A particle in a wavy disc with the harmonics 1, 2 and 6

A hard wall follows (1.5ρ cos t, ρ sin t), with ρ = 1 + 0.2 cos t − 0.2 cos 2t − 0.02 cos 6t. Bound the lowest eigenvalue λ of the continuum −∇² inside.

Bounds, including those on the sums u and v, are rounded outwards (lower ones down, upper ones up). Percentages come from the printed bounds.

The area is 1.5603π, so Faber–Krahn gives λ ≥ 3.706. In polar coordinates, these two sums solve −∇²ψ = k²ψ exactly, for k = 1.9 and 1.97:

u = J₀(1.9r) + 0.43 J₁(1.9r) cos θ + 0.07 J₂(1.9r) cos 2θ + 0.24 J₃(1.9r) cos 3θ − 0.34 J₄(1.9r) cos 4θ + 0.98 J₅(1.9r) cos 5θ − 5.5 J₆(1.9r) cos 6θ
v = J₀(1.97r) + 0.56 J₁(1.97r) cos θ − 0.04 J₂(1.97r) cos 2θ + 0.39 J₃(1.97r) cos 3θ − 0.72 J₄(1.97r) cos 4θ + 1.5 J₅(1.97r) cos 5θ − 6.1 J₆(1.97r) cos 6θ

Along the part of the wall that symmetry doesn't repeat, with each term rounded to four decimals and left out if that gives zero:

t | r, θ | u on the wall | v on the wall
0° | 1.470, 0.0° | −0.1822 + 0.1772 + 0.0334 + 0.0651 − 0.0360 + 0.0311 − 0.0427 = 0.0459 | −0.2228 + 0.2111 − 0.0193 + 0.1132 − 0.0853 + 0.0556 − 0.0575 = −0.0050
15° | 1.501, 10.1° | −0.2060 + 0.1660 + 0.0316 + 0.0585 − 0.0292 + 0.0216 − 0.0233 = 0.0192 | −0.2453 + 0.1956 − 0.0182 + 0.1014 − 0.0692 + 0.0385 − 0.0314 = −0.0286
30° | 1.522, 21.1° | −0.2210 + 0.1519 + 0.0251 + 0.0314 − 0.0040 − 0.0095 + 0.0304 = 0.0043 | −0.2593 + 0.1776 − 0.0144 + 0.0544 − 0.0096 − 0.0169 + 0.0410 = −0.0272
45° | 1.455, 33.7° | −0.1703 + 0.1507 + 0.0128 − 0.0123 + 0.0245 − 0.0291 + 0.0374 = 0.0137 | −0.2115 + 0.1804 − 0.0074 − 0.0213 + 0.0582 − 0.0521 + 0.0504 = −0.0033
60° | 1.352, 49.1° | −0.0819 + 0.1350 − 0.0046 − 0.0463 + 0.0263 − 0.0089 − 0.0112 = 0.0084 | −0.1260 + 0.1660 + 0.0027 − 0.0811 + 0.0627 − 0.0160 − 0.0152 = −0.0069
75° | 1.275, 68.1° | −0.0094 + 0.0826 − 0.0220 − 0.0443 − 0.0010 + 0.0157 − 0.0129 = 0.0087 | −0.0544 + 0.1032 + 0.0129 − 0.0778 − 0.0023 + 0.0282 − 0.0175 = −0.0077
90° | 1.220, 90.0° | 0.0459 − 0.0292 − 0.0194 + 0.0152 = 0.0125 | 0.0007 + 0.0173 − 0.0465 + 0.0207 = −0.0078
105° | 1.167, 111.9° | 0.1003 − 0.0887 − 0.0201 + 0.0362 − 0.0007 − 0.0105 − 0.0079 = 0.0086 | 0.0556 − 0.1128 + 0.0120 + 0.0640 − 0.0017 − 0.0189 − 0.0107 = −0.0125
120° | 1.123, 130.9° | 0.1478 − 0.1589 − 0.0038 + 0.0305 + 0.0139 + 0.0039 − 0.0040 = 0.0294 | 0.1038 − 0.2032 + 0.0023 + 0.0540 + 0.0335 + 0.0070 − 0.0054 = −0.0080
135° | 1.094, 146.3° | 0.1783 − 0.2041 + 0.0100 + 0.0065 + 0.0094 + 0.0081 + 0.0076 = 0.0158 | 0.1349 − 0.2618 − 0.0059 + 0.0116 + 0.0225 + 0.0147 + 0.0104 = −0.0736
150° | 1.039, 158.9° | 0.2383 − 0.2320 + 0.0180 − 0.0135 − 0.0011 + 0.0017 + 0.0036 = 0.0150 | 0.1964 − 0.2996 − 0.0108 − 0.0241 − 0.0027 + 0.0031 + 0.0050 = −0.1327
165° | 0.933, 169.9° | 0.3563 − 0.2459 + 0.0197 − 0.0196 − 0.0057 − 0.0025 − 0.0016 = 0.1007 | 0.3184 − 0.3208 − 0.0118 − 0.0350 − 0.0137 − 0.0045 − 0.0022 = −0.0696
180° | 0.870, 180.0° | 0.4251 − 0.2471 + 0.0189 − 0.0190 − 0.0058 − 0.0028 − 0.0022 = 0.1671 | 0.3899 − 0.3240 − 0.0114 − 0.0339 − 0.0139 − 0.0051 − 0.0030 = −0.0014

A fine grid with a bound on the second derivative proves u ≥ 0.0033 and v ≤ −0.0013 on the whole wall. As v(0) = 1, a nodal domain of v lies inside, so λ ≤ 1.97² = 3.8809. If u were negative somewhere inside, that nodal domain would have the level 1.9², and so by Faber–Krahn an area of at least 1.601π. The area 1.5603π is too small. So u is positive, and by Barta λ ≥ 1.9² = 3.61, which falls short of the first bound. Linear programs for the coefficients, which must leave a margin for the gaps in the grid, give:

highest order | lower | upper | gap/upper | time
0 | 2.48 | 7.65 | 68% | 0.3 s
1 | 3.34 | 4.24 | 21% | 0.4 s
2 | 3.47 | 4.21 | 18% | 0.4 s
4 | 3.57 | 3.96 | 9.8% | 0.5 s
7 | 3.63 | 3.87 | 6.2% | 0.8 s
11 | 3.69 | 3.81 | 3.1% | 1.1 s
17 | 3.719 | 3.786 | 1.8% | 1.7 s

The best lower bound, 3.719, beats Faber–Krahn by 0.35%.